Three bosons on a ring with two barriers

Three bosons (ħ = m = 1) move in the continuum on a ring of circumference 12, with −6 ≤ x ≤ 6, in the potential v(x) = 0.5χ[−1.25, −0.75] + χ[0.75, 1.25], where χ is 1 on its interval and 0 elsewhere. They have the Gaussian repulsion w(r) = exp(−4r²) along the chord r = (12/π)|sin(πΔx/12)|. E is the lowest level without flux. What does a flux Φ of half a quantum do?

Bounds, including those on one-particle levels, are rounded outwards (lower ones down, upper ones up). Gaps come from the printed numbers.

The lowest one-particle levels are:
Φ | orbital | free wavenumber | energy to first order in v | certified at least
0 | 1 | 0 | 0 + 0.063 | 0.030
0 | 2, 3 | ±(1/6)π | 0.137 + 0.063 ± 0.036 | 0.157, 0.236
0 | 4, 5 | ±(1/3)π | 0.548 + 0.063 ± 0.034 | 0.581, 0.632
½ | 1, 2 | ±(1/12)π | 0.034 + 0.063 ± 0.055 | 0.039, 0.114
Dropping w gives E ≥ 3 × 0.030 = 0.090.

A preliminary trial state gives E ≤ 0.27. Bazley's inequality w ≥ P[P(w + c)⁻¹P]⁻¹P − c holds for any projection P and shift c > 0. If P keeps the orbital products with energy under the cutoff 0.27 + 3c, all others stay at or above 0.27, and a finite matrix gives the bound. Projected singly, the pairs in the orbitals (1,1,1), even or odd under exchange, would trade means for harmonic means:
pair | number | ⟨w⟩ | 1/⟨1/(w + 0.02)⟩ − 0.02
(1,1) even | 3 | 0.101 | 0.006
First order is about 0.090 + 3 × 0.101 ≈ 0.393. The cutoff 0.33 keeps three states and gives 0.108. The best trial state's main configurations in the first eight orbitals have these uncertified weights.
orbitals | energy | in that matrix's lowest state | in the best trial state
(1,1,1) | 3 × 0.030 = 0.090 | 0.9982 | 0.7901
(1,1,3) | 2 × 0.030 + 0.236 = 0.296 | 0.0017 | 0.1076
(1,2,2) | 0.030 + 2 × 0.157 = 0.344 | left out | 0.0695
(1,3,3) | 0.030 + 2 × 0.236 = 0.502 | left out | 0.0112
(1,4,4) | 0.030 + 2 × 0.581 = 1.192 | left out | 0.0038
(1,5,5) | 0.030 + 2 × 0.632 = 1.294 | left out | 0.0034
(2,2,4) | 2 × 0.157 + 0.581 = 0.895 | left out | 0.0019
all others | – | 0.0001 | 0.0125

Rayleigh–Ritz gives upper bounds, and gaps are relative to w's effect, 0.176.
c | cutoff | states | lower | upper | gap | time
0.02 | 0.33 | 3 | 0.10 | 0.35 | 142% | 30 ms
0.1 | 0.57 | 8 | 0.15 | 0.30 | 85% | 30 ms
0.3 | 1.17 | 22 | 0.201 | 0.287 | 49% | 30 ms
0.7 | 2.37 | 61 | 0.238 | 0.274 | 20% | 30 ms
1.5 | 4.77 | 173 | 0.2579 | 0.2674 | 5.4% | 40 ms
3 | 9.27 | 455 | 0.2634 | 0.2662 | 1.6% | 0.10 s
7 | 21.27 | 1521 | 0.26533 | 0.26553 | 0.11% | 1.3 s
So 0.26533 ≤ E ≤ 0.26553. The trial state has ⟨Σw⟩ ≈ 0.103 and largest natural occupations 2.756, 0.150, 0.067, 0.013.

The same method encloses the other state.
state | bound without w | main orbitals and weight | lower | upper | minus E
lowest level at Φ = ½ | 0.117 | (1,1,1), 70% | 0.32655 | 0.32675 | [0.06102, 0.06142]
The flux raises the ground state by between 0.06102 and 0.06142.

Other repulsions give:
w | ground state at Φ = 0 | at Φ = ½ | shift
0.1 exp(−4r²) | [0.11920, 0.11930] | [0.15191, 0.15201] | [0.03261, 0.03281]
0.25 exp(−4r²) | [0.15437, 0.15479] | [0.19409, 0.19455] | [0.03930, 0.04018]
0.5 exp(−4r²) | [0.2001, 0.2014] | [0.2493, 0.2506] | [0.0479, 0.0505]
1.5 exp(−4r²) | [0.3056, 0.3094] | [0.3730, 0.3771] | [0.0636, 0.0715]